Closed-form bounds for a C₁₄H₁₄ hydrocarbon with one hexagon in the Hubbard model

The molecule is C₁₄H₁₄, with the SMILES C=CC(=C)C=Cc1ccc(C=C)cc1. Its 14 carbons, numbered in that order, have one π orbital each, and the 14 bonds are 1–2–3–4, 5–6–…–12, 13–14, 3–5, 7–14 and 10–13. The Hamiltonian is H = −t Σ hᵢⱼ + U Σ nᵢ↑nᵢ↓, where hᵢⱼ = Σσ (c†ᵢσ cⱼσ + h.c.) hops along a bond. Here t = 1 and U = 12, so energies are in units of t.

We bracket E₀, the lowest energy of this finite lattice model with 14 π electrons, from the bond graph and its spectrum. Working figures are rounded, while bounds come from interval arithmetic.

Bounds are rounded outwards (lower ones down, upper ones up), and working figures to the nearest. Gaps and percentages come from the printed bounds.

The graph is bipartite, with the seven atoms 1, 3, 6, 8, 10, 12 and 14 on one sublattice and seven on the other, so by Lieb's theorem the ground state has spin 0. Its adjacency matrix A has no zero eigenvalues, and the eigenvalues are ±x, where y = x² solves y⁷ − 14y⁶ + 74y⁵ − 187y⁴ + 239y³ − 153y² + 44y − 4 = 0. So x = 2.23259, 1.94699, 1.59633, 1 (twice), 0.71782 and 0.40153. Dropping the repulsion gives E₀ ≥ −2Σx ≥ −17.791.

At half filling the repulsion equals 6Σ(nᵢ − 1)². Give each atom all of its repulsion and half of each hop. Its d neighbours act as one orbital with hopping √d/2, so that star's lowest energy is 3 − √(9 + d). With three of degree 1, eight of degree 2 and three of degree 3, E₀ ≥ −3×0.1623 − 8×0.3167 − 3×0.4642 = −4.4131.

Langer and Mattis's bound splits H − 42 by spin, into two copies of Tσ + 3Σsᵢ(nᵢσ − ½), where Tσ is one spin's hopping and sᵢ = 2nᵢ,−σ − 1 = ±1 is conserved. With s the diagonal matrix of those signs, each is at least −½tr√(A² + 9 − 3(As + sA)). Changing sign on one sublattice reverses only the last term, so by concavity it can be dropped:
E₀ ≥ 42 − tr√(A² + 9) ≈ 42 − 2(3.7396 + 3.5764 + 3.3983 + 2×3.1623 + 3.0847 + 3.0268) = −4.3008, and the certified bound is E₀ ≥ −4.301.

For upper bounds, let the two spins fill the negative levels of −A with opposite staggered potentials ±Δ. At Δ = 5.8, with ω = √(x² + Δ²), each eigenvalue ±x contributes −x²/ω to the hopping energy and Δ/ω to the total staggered moment.

x | eigenvalues | ω | x²/ω | Δ/ω
2.23259 | 2 | 6.21486 | 0.80202 | 0.93325
1.94699 | 2 | 6.11807 | 0.61960 | 0.94801
1.59633 | 2 | 6.01567 | 0.42361 | 0.96415
1.00000 | 4 | 5.88558 | 0.16991 | 0.98546
0.71782 | 2 | 5.84425 | 0.08817 | 0.99243
0.40153 | 2 | 5.81388 | 0.02773 | 0.99761

The hopping energy is −4.60190, and the moment per atom is m = 0.972339. Each atom's double occupancy is (1 − mᵢ²)/4, and uneven moments only lower the total, so this spin-density wave's repulsion is at most 42(1 − m²) ≈ 2.29139, and E₀ ≤ −2.310. A self-consistent unrestricted determinant reaches −2.313, with |n↑ − n↓| = 0.99 (1, 4, 12), 0.97 (2, 5, 6, 8, 9, 11, 13, 14) and 0.96 (3, 7, 10) on the atoms in brackets.

A product of singlets puts the six-electron ground state on the hexagon {7, 8, 9, 10, 13, 14} (at most −1.3998) and the two-electron one on 1–2, 3–4, 5–6 and 11–12 (6 − √40 = −0.3246 each). The other four bonds average to zero, so E₀ ≤ −2.698.

With the product of singlets, −4.301 ≤ E₀ ≤ −2.698, a gap of 59% of that state's binding energy from separate atoms. The ground state is also a trial state at any other U′, with energy E₀ + (U′ − 12)D, where D = Σ⟨nᵢ↑nᵢ↓⟩. Langer and Mattis's bound is −7.319 at U′ = 6 and −1.652 at U′ = 33.5, so (−1.652 + 2.698)/21.5 ≤ D ≤ (−2.698 + 7.319)/6. The mean double occupancy D/14 therefore lies between 0.003 and 0.056.